Ising model on the close-packed bilayer, with J₁, J₁′, J₂, J₃′ and J₄

The infinite close-packed bilayer consists of the integer points (x, y, z) with z = 0 or 1 and x − y ≡ z mod 3, with metric R² = x² + xy + y² + 2z². Each site has a spin σ = ±1, and H = Σ J σᵢσⱼ, counting each pair once, with couplings labelled by symmetry class.

class | R² | example | pairs per site
1 | 3 | (0,0,0) to (1,1,0), Δz = 0 | 3
1′ | 3 | (0,0,0) to (1,0,1), Δz = ±1 | 3/2
2 | 6 | (0,0,0) to (0,2,1) | 3/2
3′ | 9 | (0,0,0) to (2,1,1), Δz = ±1 | 3
4 | 12 | (0,0,0) to (2,2,0) | 3

Bound the ground-state energy per site, E₀, for (J₁, J₁′, J₂, J₃′, J₄) = (3, 2, −1, −1, 1), (6, 3, 3, 1, 1), (3, 3, 2, 1, 2), (3, 2, 2, 2, 1) and (10, −3, 4, 10, −4).

With spatial averages C = ⟨σᵢσⱼ⟩, the energy per site is E = 3J₁C₁ + (3/2)J₁′C₁′ + (3/2)J₂C₂ + 3J₃′C₃′ + 3J₄C₄. An inequality that holds in every state of a small cluster can be averaged over all the cluster's symmetry images. That makes it a linear constraint on these moments in any configuration, periodic or not. Below, a, b, c, … are the values on a cluster's sites, in order, and brackets give the classes of their pairs. Each step adds a constraint that the last optimum violates, and minimizes E again. The steps were picked from a wider search, with the final certificate known.

For (3, 2, −1, −1, 1), E = 9C₁ + 3C₁′ − (3/2)C₂ − 3C₃′ + 3C₄. Term by term, E ≥ −39/2 at the moments (C₁, C₁′, C₂, C₃′, C₄) = (−1, −1, 1, 1, −1).
On the equilateral triangle a (0,0,0), b (1,1,0), c (−1,2,0) [all pairs in class 1], ⟨(a+b+c)²⟩ = 3 + 6C₁ ≥ 1, as the sum is odd, so L₁ = 1 + 3C₁ ≥ 0. It was −2 at the last optimum; now linear programming gives E ≥ −27/2 at (−1/3, −1, 1, 1, −1).
On the equilateral triangle a (0,0,0), b (2,2,0), c (−2,4,0) [all pairs in class 4], (a+b+c)² ≥ 1 gives L₂ = 1 + 3C₄ ≥ 0. It was −2; now E ≥ −23/2 at (−1/3, −1, 1, 1, −1/3).
On (0,0,0), (2,1,1), (0,2,1) [bc in class 1; ac in 2; ab in 3′], (b+c−a)² ≥ 1 gives L₃ = 1 + C₁ − C₂ − C₃′ ≥ 0. It was −4/3; now E ≥ −19/2 at (−1/3, −1, −1/3, 1, −1/3).
On (0,0,0), (1,1,0), (1,0,1) [ab in 1; ac, bc in 1′], (a+b+c)² ≥ 1 gives L₄ = 1 + C₁ + 2C₁′ ≥ 0. It was −4/3; now E ≥ −15/2 at (−1/3, −1/3, −1/3, 1, −1/3).
On (0,0,0), (−1,2,0), (2,1,1) [ab in 1; ac, bc in 3′], (a+b−c)² ≥ 1 gives L₅ = 1 + C₁ − 2C₃′ ≥ 0. It was −4/3; now E ≥ −13/2 at (−1/3, −1/3, 1/3, 1/3, −1/3).
The certificate is E + 13/2 = (7/4)L₁ + L₂ + (3/2)L₃ + (3/2)L₄ + (3/4)L₅, in which no term is negative. From above, a search of periodic cells suggests σ = −1 only where y + 2z ≡ 0, 1 mod 4 (8-site cell). Per cell 16 of 24, 8 of 12, 4 of 12, 8 of 24 and 16 of 24 pairs are antiparallel, which matches the optimum, so E₀ = −13/2.
Relative to the ordering energy (a uniformly random configuration’s energy minus this one’s), 13/2, the gap went 200%, 108%, 77%, 46%, 15%, 0, and dropping one constraint reopens it to 54% (L₁), 31% (L₂), 15% (L₃), 31% (L₄) or 15% (L₅). For general couplings the multipliers are (4J₁ − J₁′ + J₂ + 2J₃′)/4 on L₁, J₄ on L₂, −3J₂/2 on L₃, 3J₁′/4 on L₄ and (3J₂ − 6J₃′)/4 on L₅. Varying J₃′ alone, the proof holds for −9/2 ≤ J₃′ ≤ −1/2.

For (6, 3, 3, 1, 1), E = 18C₁ + (9/2)C₁′ + (9/2)C₂ + 3C₃′ + 3C₄. With L₁ to L₅, E ≥ −16 at (−1/3, −1/3, −1, −1, −1/3).
On (0,0,0), (2,2,0), (0,2,1) [ac, bc in 2; ab in 4], (a+b+c)² ≥ 1 gives L₆ = 1 + 2C₂ + C₄ ≥ 0. It was −4/3; now E ≥ −13 at (−1/3, −1/3, −1/3, −1, −1/3).
On the sites of L₅, (a+b+c)² ≥ 1 gives L₇ = 1 + C₁ + 2C₃′ ≥ 0. It was −4/3; now E ≥ −11 at (−1/3, −1/3, −1/3, −1/3, −1/3).
On a (2,−1,0), b (0,0,0), c (1,1,0), d (2,1,1), e (0,2,1) [ab, ac, bc, de in 1; cd, ce in 1′; ad, be in 2; ae, bd in 3′], ⟨(a+b+c+d+e)²⟩ = 5 + 8C₁ + 4C₁′ + 4C₂ + 4C₃′ ≥ 1, so L₈ = 1 + 2C₁ + C₁′ + C₂ + C₃′ ≥ 0. It was −2/3; now E ≥ −9 at (−1/3, −1/3, −1/3, 1/3, −1/3).
On a (0,0,0), b (1,1,0), c (−1,2,0), d (1,0,1), e (0,2,1) [ab, ac, bc, de in 1; ad, bd, be, ce in 1′; ae, cd in 2], ⟨(a+b+c+d+e)²⟩ = 5 + 8C₁ + 8C₁′ + 4C₂ ≥ 1, so L₉ = 1 + 2C₁ + 2C₁′ + C₂ ≥ 0. It was −2/3; now E ≥ −17/2 at (−1/3, 0, −1/3, 0, −1/3).
The certificate is E + 17/2 = (7/2)L₁ + (7/8)L₂ + (3/8)L₆ + 3L₈ + (3/4)L₉. Take σ = −1 only where x + y + 4z ≡ 0, 1, 3, 6 mod 8 (16-site cell). Per cell 32 of 48, 12 of 24, 16 of 24, 24 of 48 and 32 of 48 pairs are antiparallel, which matches the optimum, so E₀ = −17/2.
Relative to the ordering energy, 17/2, the gap went 88%, 53%, 29%, 5.9%, 0, and dropping one constraint reopens it to 71% (L₁), 21% (L₂), 5.9% (L₆), 12% (L₈) or 5.9% (L₉). The simpler choice of σ = −1 only where 3x + z ≡ 0, 1, 4 mod 9 (6-site cell) has moments (−1/3, −1/9, −1/9, −1/9, −1/3), so the certificate's nonzero term is L₆ = 4/9, and it lies (3/8)·(4/9) = 1/6 above the lower bound.

For (3, 3, 2, 1, 2), E = 9C₁ + (9/2)C₁′ + 3C₂ + 3C₃′ + 6C₄. With L₁ to L₉, E ≥ −13/2 at (−1/3, −1/3, 1/3, −1/3, −1/3).
On a (0,0,0), b (1,1,0), c (−1,2,0), d (0,−1,1), e (1,0,1) [ab, ac, bc, de in 1; ad, ae, be in 1′; ce in 2; bd, cd in 3′], ⟨(a+b+c+d+e)²⟩ = 5 + 8C₁ + 6C₁′ + 2C₂ + 4C₃′ ≥ 1, so L₁₀ = 2 + 4C₁ + 3C₁′ + C₂ + 2C₃′ ≥ 0. It was −2/3; now E ≥ −37/6 at (−1/3, −1/9, −1/9, −1/9, −1/3).
The certificate is E + 37/6 = (2/3)L₁ + 2L₂ + 2L₈ + (1/2)L₉ + (1/2)L₁₀. Take σ = −1 only where 3x + z ≡ 0, 1, 4 mod 9 (6-site cell). Per cell 12 of 18, 5 of 9, 5 of 9, 10 of 18 and 12 of 18 pairs are antiparallel, which matches the optimum, so E₀ = −37/6.
Relative to the ordering energy, 37/6, the gap went 5.4%, 0, and dropping one constraint reopens it to 12% (L₁), 62% (L₂), 5.4% (L₈), 5.4% (L₉) or 5.4% (L₁₀). As C₃′ = −1/9 − (2/9)L₁ + (1/3)L₈ − (2/3)L₉ + (1/3)L₁₀, any configuration within ε of E₀ has −1/9 − (4/3)ε ≤ C₃′ ≤ −1/9 + (2/3)ε.

For (3, 2, 2, 2, 1), E = 9C₁ + 3C₁′ + 3C₂ + 6C₃′ + 3C₄. With L₁ to L₁₀, E ≥ −6 at (−1/3, 0, 0, −1/3, −1/3).
The certificate is E + 6 = (1/2)L₁ + L₂ + (3/2)L₇ + 3L₈. Take σ = −1 only where y ≡ 0, 1 mod 4 (8-site cell). Per cell 16 of 24, 4 of 12, 8 of 12, 16 of 24 and 16 of 24 pairs are antiparallel, and the moments are (−1/3, 1/3, −1/3, −1/3, −1/3), so E₀ = −6.
Relative to the ordering energy, 6, dropping one constraint reopens the gap to 17% (L₁), 33% (L₂), 33% (L₇) or 11% (L₈). The simpler choice of σ = −1 only where 3x + z ≡ 0, 1, 4 mod 9 (6-site cell) has moments (−1/3, −1/9, −1/9, −1/9, −1/3), so the certificate's nonzero term is L₇ = 4/9, and it lies (3/2)·(4/9) = 2/3 above the lower bound.

For (10, −3, 4, 10, −4), E = 30C₁ − (9/2)C₁′ + 6C₂ + 30C₃′ − 12C₄. With L₁ to L₁₀, E ≥ −85/2 at (−1/3, 1, −1, −1/3, 1).
On (0,0,0), (2,2,0), (1,0,1) [ac in 1′; bc in 3′; ab in 4], (b+c−a)² ≥ 1 gives L₁₁ = 1 − C₁′ + C₃′ − C₄ ≥ 0. It was −4/3; now E ≥ −28 at (−1/3, 0, 0, −1/3, 2/3).
On a (2,−1,0), b (0,0,0), c (3,0,0), d (1,1,0), e (0,2,1) [ab, ac, ad, bd, cd in 1; de in 1′; be in 2; bc in a further class 3, with R² = 9; ae, ce in 3′], ⟨(a+b+c+d+e)²⟩ = 5 + 10C₁ + 2C₁′ + 2C₂ + 4C₃′ + 2C₃ ≥ 1, so 2 + 5C₁ + C₁′ + C₂ + 2C₃′ + C₃ ≥ 0. On a (2,−1,0), b (0,0,0), c (2,2,0), d (0,3,0), e (1,0,1) [ab, cd in 1; ae, be in 1′; ac, bd in 3; ce, de in 3′; ad, bc in 4], ⟨(c+d+e−a−b)²⟩ = 5 + 4C₁ − 4C₁′ + 4C₃′ − 4C₄ − 4C₃ ≥ 1, so 1 + C₁ − C₁′ + C₃′ − C₄ − C₃ ≥ 0. Adding these two cancels C₃ and leaves L₁₂ = 3 + 6C₁ + C₂ + 3C₃′ − C₄ ≥ 0. It was −2/3; now E ≥ −363/14 at (−1/7, −1/7, −1/7, −3/7, 5/7).
On a (0,0,0), b (3,0,0), c (1,1,0), d (−1,2,0), e (2,2,0), f (0,3,0), g (1,0,1), k (2,1,1), l (0,2,1), m (1,3,1), add these lines, whose means follow the arrows:
  5be + 3ad + 2(bc + cd + ce + cf + df + ef + gk + gl + kl + km + lm) → 30C₁
  2(cg + ck + cl + dl + em + fl + fm) − (bk + ek) → 12C₁′
  2(bg + cm + dg + el + fk) → 10C₂
  5dk + 3ak + 2(bl + bm + dm + eg + fg) → 18C₃′
  −bd − 3ae → −4C₄
  2(bf + gm) − de − 3ab → 0, in class 3
Over 2¹⁰ states the least sum is −14, so L₁₃ = 7 + 15C₁ + 6C₁′ + 5C₂ + 9C₃′ − 2C₄ ≥ 0. It was −2; now E ≥ −199/8 at (−1/6, 5/12, −7/12, −5/12, 1/6).
On a (1,−2,0), b (2,−1,0), c (0,0,0), d (3,0,0), e (−1,2,0), f (3,−1,1), g (−1,1,1), k (2,1,1), l (0,2,1), m (1,3,1), add:
  ab + ac + bc + bd + ce + fk + gl + kl + km + lm → 10C₁
  −(df + eg) → −2C₁′
  bk + cl → 2C₂
  2(bg + bl + cf + ck + dl + ek) + af + ag + dm + em → 16C₃′
  −(ad + ae + fm + gm) → −4C₄
Over 2¹⁰ states the least sum is −10, so L₁₄ = 5 + 5C₁ − C₁′ + C₂ + 8C₃′ − 2C₄ ≥ 0. It was −1/2; now E ≥ −49/2 at (−1/3, −1/3, 1, −1/3, 1).
The certificate is E + 49/2 = (9/4)L₇ + (27/4)L₁₁ + (11/4)L₁₂ + (1/2)L₁₃ + (3/4)L₁₄. Take σ = −1 only where x + y ≡ 0 mod 2 (4-site cell). Per cell 8 of 12, 4 of 6, 0 of 6, 8 of 12 and 0 of 12 pairs are antiparallel, which matches the optimum, so E₀ = −49/2.
Relative to the ordering energy, 49/2, the gap went 73%, 14%, 5.8%, 1.5%, 0, and dropping one constraint reopens it to 14% (L₁₁), 3.1% (L₁₂), 1.9% (L₁₃) or 1.5% (L₁₄). Dropping just L₇ costs nothing. For general couplings the multipliers are (8J₁ + 21J₁′ − 47J₂ + 2J₃′ − 40J₄)/4 on L₇, (4J₁ + 15J₁′ − 31J₂ − 2J₃′ − 44J₄)/4 on L₁₁, (4J₁ − J₁′ − 3J₂ − 2J₃′)/4 on L₁₂, (J₁′ − J₂ − 2J₄)/2 on L₁₃ and (19J₂ + 2J₃′ + 20J₄ − 4J₁ − 9J₁′)/4 on L₁₄. Varying J₂ alone, the proof holds for 73/19 ≤ J₂ ≤ 197/47.

The searches whose results were kept took 0.7 s.